Quantum bond vibrations in a C₂₀H₁₄ skeleton with three five-membered rings and one six-membered ring

In a Su–Schrieffer–Heeger model without Coulomb terms, 20 π electrons in all, each of spin ½, move on 20 carbon atoms, bonded along 1–2–3–4–5–6–7–8–9–2, 1–20–19–4, 3–7, 6–10–11–12–13–14–15–16–17–18–14. The one-electron matrix h has −t on each of the 23 bonds, and each t is the coordinate of its own untruncated oscillator, with the potential (t − 1)²/κ and the quantum ω. In units of an unstrained bond's hopping, κ = 0.4 and ω = 0.1. Enclose the ground energy E, counted from the free oscillators' zero-point energy.

Bounds are rounded outwards (lower ones down, upper ones up), and both terms of a bond's energy are rounded so as to lower it. The tables' gaps come from the printed numbers.

At t = 1, det(x + h) = (x² + x − 1)(x¹⁸ − x¹⁷ − 21x¹⁶ + 20x¹⁵ + 180x¹⁴ − 166x¹³ − 812x¹² + 738x¹¹ + 2069x¹⁰ − 1891x⁹ − 2954x⁸ + 2795x⁷ + 2162x⁶ − 2245x⁵ − 604x⁴ + 837x³ − 26x² − 95x + 15). The occupied Hückel levels are −2.534, −2.172, −1.855, −1.622, −1.539, −1.119, −0.797, −0.674, −0.618, −0.467, which before rounding give −26.792. A Lewis structure that doubles 1–2, 3–7, 4–5, 6–10, 8–9, 11–12, 13–14, 15–16, 17–18, 19–20, at t = 1.4, gives E ≤ −10·2.4 = −24.

At any geometry the electrons' energy is at least −tr|X|, with X = h − μ, and tr|X| ≤ tr(A + XA⁻¹X)/2 for every matrix A > 0. That is quadratic in the t's, so H lies above a set of softened harmonic oscillators. For μ = 0 and a diagonal A, each atom adds −A/2. A bond gains −ct², with c the mean of 1/A on its two atoms, and its ground energy is −c/(1 − κc) + (ω/2)(√(1 − κc) − 1).
A = 1.9, as in McClelland's bound, gives E ≥ −20·0.95 − 23(0.6667 + 0.0056) = −34.4629. Better, take A = 1.8 on the 14 atoms with two bonds and 2.2 on the six atoms with three bonds:
nine bonds of type 2–2: c = 5/9, 1 − κc = 7/9, energy −0.7143 − 0.006
ten bonds of type 2–3: c = 50/99, 1 − κc = 79/99, energy −0.633 − 0.0054
four bonds of type 3–3: c = 5/11, 1 − κc = 9/11, energy −0.5556 − 0.0048
So E ≥ −(14·1.8 + 6·2.2)/2 − 9·0.7203 − 10·0.6384 − 4·0.5604 = −34.3083.

From above, relaxing the bonds to t = 1 + κp, with p the bond order, moves the levels to −3.08, −2.68, −2.29, −2.02, −1.91, −1.38, −0.96, −0.86, −0.84, −0.60, at an elastic cost of 3.252. From the unrounded levels, that determinant gives E ≤ −30.023, and mixing in states with one phonon and one electron–hole pair gives E ≤ −30.078 (40 ms). The unrounded levels' HOMO–LUMO gap goes from 0.263 to 0.422. The tables give upper minus lower bound relative to the upper bound's gain over Hückel, here 3.286. The choice A = |X|, with μ at the Fermi level, makes the inequality exact at one geometry. At the relaxed one its diagonal is 1.60, 1.92, 1.79, 1.94, 1.44, 1.92, 1.79, 1.59, 1.51, 1.55, 1.64, 1.60, 1.58, 1.89, 1.54, 1.59, 1.59, 1.54, 1.60, 1.67. The first two rows are worked above, and each later bound is a separate certificate with a full matrix A.
A | E ≥ | gap
a number | −34.4629 | 133%
by number of bonds | −34.3083 | 129%
|X| with every t ≈ 1.23 | −31.206 | 34%
|X| at the relaxed geometry | −30.352 | 8.3%
optimized (30 ms) | −30.322 | 7.4%

At the relaxed geometry the comparison potential touches the true one and is convex, so for classical nuclei that geometry is the global minimum (to 10⁻⁶ in energy). The optimized A leaves frequencies of 0.60 to 0.90 times ω. Against the determinant it loses 0.299, 6.4% of that in the potential's minimum and 93.6% in zero-point energy, while the phonon admixture gains 0.055. Uncertified:
bonds | Hückel p | relaxed t | mean t in the lower bound
1–2 | 0.60 | 1.25 | 1.25
1–20 | 0.64 | 1.25 | 1.25
2–3 | 0.50 | 1.19 | 1.20
2–9 | 0.51 | 1.19 | 1.19
3–4 | 0.46 | 1.18 | 1.19
3–7 | 0.58 | 1.24 | 1.22
4–5 | 0.60 | 1.25 | 1.23
4–19 | 0.55 | 1.22 | 1.22
5–6 | 0.53 | 1.21 | 1.22
6–7 | 0.43 | 1.17 | 1.17
6–10 | 0.61 | 1.25 | 1.23
7–8 | 0.54 | 1.21 | 1.21
8–9 | 0.74 | 1.30 | 1.29
10–11 | 0.56 | 1.22 | 1.24
11–12 | 0.70 | 1.29 | 1.27
12–13 | 0.54 | 1.20 | 1.22
13–14 | 0.65 | 1.28 | 1.26
14–15, 14–18 | 0.46 | 1.17 | 1.18
15–16, 17–18 | 0.77 | 1.32 | 1.31
16–17 | 0.50 | 1.18 | 1.19
19–20 | 0.69 | 1.28 | 1.28

one change | range of relaxed t | E ≥, relaxed A | E ≥, optimized A | E ≤ | gap
ω = 0.03 | as above | −30.122 | −30.118 | −30.040 | 2.4%
ω = 0.3 | as above | −31.007 | −30.834 | −30.168 | 20%
ω = 0.5 | as above | −31.662 | −31.285 | −30.241 | 30%
ω = 1 | as above | −33.301 | −32.280 | −30.383 | 53%
κ = 0.1 | 1.04 to 1.08 | −27.688 | −27.685 | −27.612 | 8.9%
κ = 0.2 | 1.08 to 1.16 | −28.579 | −28.568 | −28.433 | 8.2%
κ = 0.3 | 1.13 to 1.24 | −29.466 | −29.447 | −29.255 | 7.8%
κ = 1.2 | 1.42 to 2.05 | unstable | −37.330 | −36.740 | 5.9%
κ = 1.5 | 1.49 to 2.34 | unstable | −40.011 | −39.302 | 5.7%